Model of an ion on its second red and first blue sidebands with a Kerr term: which of two sectors lies lower

A doublet (σz = ±1, σ₊ = σ₋† = |↑⟩⟨↓|) couples to an untruncated oscillator a. In units of a's quantum,
H = a†a + 2.5σz + 0.25a†²a² + 0.2(a²σ₊ + a†²σ₋) + 0.4(a†σ₊ + aσ₋).
E₁ is the lowest energy among the states that H connects to |0,↓⟩ (no quanta), and E₂ the same for |1,↓⟩. Enclose E₂ − E₁.

Bounds are rounded outwards (lower ones down, upper ones up), and pivots are rounded down. Gaps come from the printed numbers.

First sector. a²σ₊ annihilates |0,↓⟩, and a†σ₊ and a†²σ₋ alternately generate |0,↓⟩, |1,↑⟩, |3,↓⟩, |4,↑⟩, |6,↓⟩, …. In this chain d(n) = ⟨n|H|n⟩ and β(n) = ⟨n−1|H|n⟩², counting sites from 0.
|3j,↓⟩: d(2j) = 3j − 2.5 + 0.25(3j)(3j−1) = 2.25j² + 2.25j − 2.5, β(2j) = 0.04(3j)(3j−1).
|3j+1,↑⟩: d(2j+1) = (3j+1) + 2.5 + 0.25(3j+1)(3j) = 2.25j² + 3.75j + 3.5, β(2j+1) = 0.16(3j+1).
Thus d = −2.5, 3.5, 2, 9.5, 11, 20, 24.5, 35, … and β = 0, 0.16, 0.24, 0.64, 1.2, 1.12, 2.88, 1.6, ….

Second sector. a²σ₊ annihilates |1,↓⟩, and a†σ₊ and a†²σ₋ alternately generate |1,↓⟩, |2,↑⟩, |4,↓⟩, |5,↑⟩, |7,↓⟩, ….
|3j+1,↓⟩: d(2j) = (3j+1) − 2.5 + 0.25(3j+1)(3j) = 2.25j² + 3.75j − 1.5, β(2j) = 0.04(3j+1)(3j).
|3j+2,↑⟩: d(2j+1) = (3j+2) + 2.5 + 0.25(3j+2)(3j+1) = 2.25j² + 5.25j + 5, β(2j+1) = 0.16(3j+2).
Thus d = −1.5, 5, 4.5, 12.5, 15, 24.5, 30, 41, … and β = 0, 0.32, 0.48, 0.8, 1.68, 1.28, 3.6, 1.76, ….

In the first sector, ψ = (50, −3) has Σψ² = 2509 and Σdψ² = −6250 + 31.5 = −6218.5, and the links subtract 2(150√0.16) ≥ 120, so ⟨H⟩ ≤ (−6218.5 − 120)/2509 ≤ −2.526. For any weight q > 0, a link can lower the energy by at most qψ(n)² + (β/q)ψ(n−1)², by a completed square. So H ≥ diag R, with R(n) = d(n) − q(n) − β(n+1)/q(n+1) and q(0) = 0. In the second sector, q(2j) = 1.25(3j+1) and q(2j+1) = 1.25(3j+2) give, for n ≥ 1,
R(2j) = 2.25j² + 3.75j − 1.5 − 1.25(3j+1) − 0.128 = 2.25j² − 2.878,
R(2j+1) = 2.25j² + 5.25j + 5 − 1.25(3j+2) − 0.032(3j+3) = 2.25j² + 1.404j + 2.404.
Beyond site 3, R(n) ≥ R(4) = 6.122 ≥ x = −1.551, so there the pivots of H − x, eliminated inwards by p(n) = d(n) − x − β(n+1)/p(n+1), are at least q(n). From q(4) = 8.75, rounding down:
p(3): 14.051 − 1.68/8.75 → 13.859
p(2): 6.051 − 0.8/13.859 → 5.993
p(1): 6.551 − 0.48/5.993 → 6.47
p(0): 0.051 − 0.32/6.47 → 0.001
All are positive, so E₂ ≥ −1.551 > −2.526 ≥ E₁.

Conversely, for E₂, ψ = (50, −4, 1) has Σψ² = 2517 and Σdψ² = −3750 + 80 + 4.5 = −3665.5, and the links subtract 2(200√0.32 + 4√0.48) ≥ 231.8, so ⟨H⟩ ≤ (−3665.5 − 231.8)/2517 ≤ −1.548. For E₁, q(2j) = 1.25(3j) and q(2j+1) = 2.5(3j+1) give
R(2j) = 2.25j² + 2.25j − 2.5 − 1.25(3j) − 0.064 = 2.25j² − 1.5j − 2.564,
R(2j+1) = 2.25j² + 3.75j + 3.5 − 2.5(3j+1) − 0.032(3j+2) = 2.25j² − 3.846j + 0.936.
Beyond site 3, R(n) ≥ R(5) = 2.244 ≥ x = −2.528, and from q(4) = 7.5:
p(3): 12.028 − 1.2/7.5 → 11.868
p(2): 4.528 − 0.64/11.868 → 4.474
p(1): 6.028 − 0.24/4.474 → 5.974
p(0): 0.028 − 0.16/5.974 → 0.001
Hence 0.975 ≤ E₂ − E₁ ≤ −1.548 + 2.528 = 0.98.

With more digits, and the two gaps' sum relative to the splitting of about 0.977:
last site kept | E₁ | E₂ | both gaps/splitting | decided | time
1 | [−2.52684, −2.52654] | [−1.54959, −1.54886] | 0.0011 | yes | 7 ms
2 | [−2.5267872, −2.5267837] | [−1.549472, −1.549458] | 1.8e-5 | yes | 8 ms
3 | [−2.526786628, −2.526786589] | [−1.549463984, −1.549463903] | 1.2e-7 | yes | 7 ms
So 0.97732260 ≤ E₂ − E₁ ≤ 0.97732273 from the last row, against 1 without the coupling. The last row's upper states have ⟨a†a⟩ ≈ 0.00463 and ⟨σz⟩ ≈ −0.991, against ⟨a†a⟩ ≈ 1.01 and ⟨σz⟩ ≈ −0.985 (uncertified).

With the couplings scaled by λ:
λ | E₂ − E₁
0.25 | [0.998, 0.999]
0.5 | [0.994, 0.995]
0.75 | [0.987, 0.988]
1 | [0.977, 0.978]
1.25 | [0.964, 0.965]
1.5 | [0.948, 0.949]
2 | [0.907, 0.908]